BeB⁸⁺ at a bond length of 1: bounding the mean square distance from the axis from both sides by a moment bootstrap

An electron moves around two fixed nuclei on the z axis: A, of charge 5, at z = −0.5, and B, of charge 4, at z = 0.5. The boron nucleus is A, not B. The electron's distances are a from A and b from B. E is the ground-state energy. In atomic units, without the constant Coulomb energy between A and B,
  H = −∇²/2 + V, with V = −5/a − 4/b.
Take it as known from a trial state that E ≤ −16.6125. The trial state's other means are not bounds, however. The task is to bound the mean square distance from the axis in the exact state, without a basis set.

Use the prolate spheroidal coordinates λ = a + b and μ = a − b, and let p = λ² − μ², so that λ ≥ 1, −1 ≤ μ ≤ 1 and V = 2μ/p − 18λ/p. The lowest state is unique and has no nodes, so it is a function of λ and μ. With Δ = ∇²,
  |∇λ|² = 4(λ² − 1)/p, |∇μ|² = 4(1 − μ²)/p, ∇λ·∇μ = 0, Δλ = 8λ/p, Δμ = −8μ/p.
The quantity to bound is the mean of O = −1/4 + λ²/4 + μ²/4 − λ²μ²/4. In the trial state, which comes from a large variational calculation, this mean is about 0.0796 (computed).

Let ψ be the lowest state, ⟨X⟩ the mean of X with weight |ψ|², and g = ∇ ln ψ. For any function f, ⟨f(H − E)⟩ = 0, which after integrating by parts reads
  ⟨f|g|²/2 + f(V − E) − Δf/4⟩ = 0.
For any vector field Y, integrating by parts gives
  ⟨Y·g + div Y/2⟩ = 0,
where div(h∇v) = ∇h·∇v + hΔv. Here Y and ∇f must stay bounded near the charges, have no jumps, and grow at most like a power, so that no boundary term is left. The bootstrap keeps a few of these identities, forgets that they come from a wave function, and allows any probability distribution of the configuration and of g that satisfies them. The bound is the most extreme mean of any allowed distribution. An identity that this distribution already satisfies can't improve it alone. One that it violates may not either, if other distributions tie with it. To prove a bound, add the identities with multipliers, so that f and Y become sums. Completing the square in g gives
  ⟨f(V − E) − Δf/4 + div Y/2 − |Y|²/(2f)⟩ ≤ 0, provided that f ≥ 0.
As f ≥ 0, this stays true with E raised to −16.6125. Call the function in these brackets U. Then if O + U ≥ C everywhere, ⟨O⟩ ≥ C, and if O − U ≤ C everywhere, ⟨O⟩ ≤ C. “Proved” means that this was verified rigorously for all configurations by Bernstein subdivision. Proved bounds are rounded outwards. Limits are for ε → 0⁺, and a vanishing probability can still add to a mean that is large there. The distributions are rounded, so they meet even the kept identities only to within about 3% of their terms.

Each round scans a list of 26 simple identities for single additions, taking each f with its matching Y. It also looks for groups, by adding all the identities up to some degree and, if they gain, dropping the least useful in turn. It sets aside additions that gain too little, are numerically doubtful, or would bring more than 6 new identities or 14 in all. Of the rest it keeps the one with the largest estimate of ln(old gap/new gap)/(n + 1), even if another has a better bound. Here n is the number of identities added, and the gap is to the trial state's mean of O. Any other additions shown are picked afterwards, and only if their bounds are worse and don't nearly tie. The tests on the distributions also come afterwards, and play no part in the choice.

First the lower bound. Start with (1) and (2):
  (1) f = 1: ⟨|g|²⟩/2 + 2⟨μ/p⟩ − 18⟨λ/p⟩ − E = 0.
  (2) Y = ∇λ: ⟨∇λ·g⟩ + 4⟨λ/p⟩ = 0.
These alone give nothing beyond the range of O itself (computed).

Round 1. Some of the candidate identities:
  (3) Y = μ∇λ: ⟨μ∇λ·g⟩ + 4⟨λμ/p⟩ = 0.
  (4) Y = ∇μ: ⟨∇μ·g⟩ − 4⟨μ/p⟩ = 0.
  (5) Y = μ∇μ: ⟨μ∇μ·g⟩ + 2⟨1/p⟩ − 6⟨μ²/p⟩ = 0.
  (6) f = μ²: ⟨μ²|g|²⟩/2 − 2⟨1/p⟩ + 6⟨μ²/p⟩ − 18⟨λμ²/p⟩ + 2⟨μ³/p⟩ − E⟨μ²⟩ = 0.
Adding identities to those kept so far would give (computed):
  (3): no gain (meaning under about 1% of what is left to gain)
  (4), (5) and (6): ⟨O⟩ ≥ 0.031
  (5): no gain
Keep (4), (5) and (6). Leaving one of them out would give, for example (computed):
  (4) and (5) alone: no gain
  (4) and (6) alone: no gain
With f = 0.0125 + 0.011μ² and Y = 0.058∇λ + (0.01 − 0.04μ)∇μ, ⟨O⟩ ≥ 0.029 is proved.
One more round was tried, but did not end in a better proved bound.

Now the upper bound. Start with (1) and (2).
No bound is found with these alone, so the search first adds (7) and (8):
  (7) f = λ³: ⟨λ³|g|²⟩/2 + 6⟨λ/p⟩ − 12⟨λ³/p⟩ − 18⟨λ⁴/p⟩ + 2⟨λ³μ/p⟩ − E⟨λ³⟩ = 0.
  (8) Y = λ³∇λ: ⟨λ³∇λ·g⟩ + 10⟨λ⁴/p⟩ − 6⟨λ²/p⟩ = 0.
With f = 0.007λ³ − 0.006 and Y = (0.009 + 0.01λ³)∇λ, ⟨O⟩ ≤ 0.42 is proved.

Round 1. Some of the candidate identities:
  (9) Y = λ²∇λ: ⟨λ²∇λ·g⟩ + 8⟨λ³/p⟩ − 4⟨λ/p⟩ = 0.
  (10) Y = λμ∇λ: ⟨λμ∇λ·g⟩ + 6⟨λ²μ/p⟩ − 2⟨μ/p⟩ = 0.
  (11) Y = λ∇λ: ⟨λ∇λ·g⟩ + 6⟨λ²/p⟩ − 2⟨1/p⟩ = 0.
  (12) Y = λμ∇μ: ⟨λμ∇μ·g⟩ + 2⟨λ/p⟩ − 6⟨λμ²/p⟩ = 0.
Adding identities to those kept so far would give (computed):
  (9): no gain
  (10): ⟨O⟩ ≤ 0.40
  (4): ⟨O⟩ ≤ 0.38
  (11): ⟨O⟩ ≤ 0.40
  (12): ⟨O⟩ ≤ 0.17
Keep (12). With f = 0.015λ³ − 0.006 and Y = (0.003 + 0.037λ³)∇λ − 0.04λμ∇μ, ⟨O⟩ ≤ 0.173 is proved.
The allowed distribution with the largest ⟨O⟩ is about this one (computed), which no wave function has:
  probability 0.52 at λ = 1.16, μ = −0.9 (0.13 from A), with g = −3.49∇λ − 2.4∇μ
  probability 0.33 at λ = 1.72, μ = −0.1 (0.81 from A), with g = −2.72∇λ − 0.098∇μ
  probability 0.15 at λ = 1, μ = −0.8 (between A and B, 0.10 from A), with g = −4.44∇λ − 3.56∇μ

Round 2. Some of the candidate identities, tested on this distribution with E = −16.6125:
  (13) Y = λμ²∇λ: ⟨λμ²∇λ·g⟩ + 6⟨λ²μ²/p⟩ − 2⟨μ²/p⟩ = 0.
    Here the left side is −4.44 + 7.97 − 2.11 ≈ 1.42.
  (4) as above.
    Here the left side is −3.95 + 4.87 ≈ 0.92.
  (3) as above.
    Here the left side is 4.45 − 5.46 ≈ −1.01.
Adding identities to those kept so far would give (computed):
  (13): ⟨O⟩ ≤ 0.152
  (4): ⟨O⟩ ≤ 0.163
  (3): ⟨O⟩ ≤ 0.167
Keep (13). With f = 0.005 + 0.0113λ³ and Y = (0.014 + 0.024λ³ + 0.025λμ²)∇λ − 0.05λμ∇μ, ⟨O⟩ ≤ 0.154 is proved.
The allowed distribution with the largest ⟨O⟩ is about this one (computed), which no wave function has:
  probability 0.28 at λ = 1, μ = −0.76 (between A and B, 0.12 from A), with g = −3.22∇λ − 2.33∇μ
  probability 0.28 at λ = 1.76, μ = −0.1 (0.83 from A), with g = −2.18∇λ − 0.13∇μ
  probability 0.22 at λ = 1.202, μ = −0.82 (0.19 from A), with g = −3.08∇λ − 2∇μ
  probability 0.22 at λ = 1.36, μ = −1 (on the axis, 0.18 from A), with g = −3.24∇λ − 2.03∇μ

Round 3. Some of the candidate identities, tested on this distribution with E = −16.6125:
  (11) as above.
    Here the left side is −8.7 + 11.0 − 2.6 ≈ −0.3.
  (5) as above.
    Here the left side is 2.60 + 2.59 − 5.01 ≈ 0.18.
  (3) as above.
    Here the left side is 4.30 − 4.61 ≈ −0.31.
Adding identities to those kept so far would give (computed):
  (11): ⟨O⟩ ≤ 0.145
  (5): ⟨O⟩ ≤ 0.129
  (3): ⟨O⟩ ≤ 0.149
Keep (5). With f = 0.0145λ³ − 0.011 and Y = (−0.041 + 0.038λ³ + 0.037λμ²)∇λ + (0.16μ − 0.167λμ)∇μ, ⟨O⟩ ≤ 0.131 is proved.
The allowed distribution with the largest ⟨O⟩ is about this one (computed), which no wave function has:
  probability 0.344 at λ = 1.57, μ = −0.2 (0.69 from A), with g = −2.4∇λ − 0.45∇μ
  probability 0.23 at λ = 1, μ = −0.79 (between A and B, 0.11 from A), with g = −5.74∇λ − 1.6∇μ
  probability 0.21 at λ = 1.226, μ = −0.72 (0.25 from A), with g = −3.34∇λ − 2.05∇μ
  probability 0.14 at λ = 1.4, μ = −1 (on the axis, 0.20 from A), with g = −4∇λ − 2.56∇μ
  probability 0.076 at λ = 1.06, μ = −0.88 (0.090 from A), with g = −5.52∇λ − 2.39∇μ

Round 4. Some of the candidate identities, tested on this distribution with E = −16.6125:
  (4) as above.
    Here the left side is −3.03 + 4.01 ≈ 0.98.
  (3) as above.
    Here the left side is 4.19 − 4.49 ≈ −0.30.
  (14) f = μ: ⟨μ|g|²⟩/2 + 2⟨μ/p⟩ − 18⟨λμ/p⟩ + 2⟨μ²/p⟩ − E⟨μ⟩ = 0.
    Here the left side is −10.2 − 2.0 + 20.2 + 1.6 − 10.1 ≈ −0.5.
  (15) Y = λ∇μ: ⟨λ∇μ·g⟩ − 4⟨λμ/p⟩ = 0.
    Here the left side is −3.39 + 4.49 ≈ 1.10.
Adding identities to those kept so far would give (computed):
  (4): ⟨O⟩ ≤ 0.126
  (3): ⟨O⟩ ≤ 0.128
  (3), (4) and (14): ⟨O⟩ ≤ 0.115
  (15): ⟨O⟩ ≤ 0.125
Keep (3), (4) and (14). Leaving one of them out would give, for example (computed):
  (4) and (14) alone: ⟨O⟩ ≤ 0.123
  (3) and (4) alone: ⟨O⟩ ≤ 0.125
With f = 0.0114 − 0.013μ + 0.01297λ³ and Y = (0.022 − 0.03μ + 0.032λ³ + 0.036λμ²)∇λ + (0.03 + 0.07μ − 0.121λμ)∇μ, ⟨O⟩ ≤ 0.118 is proved.

Together, 0.029 ≤ ⟨O⟩ ≤ 0.118.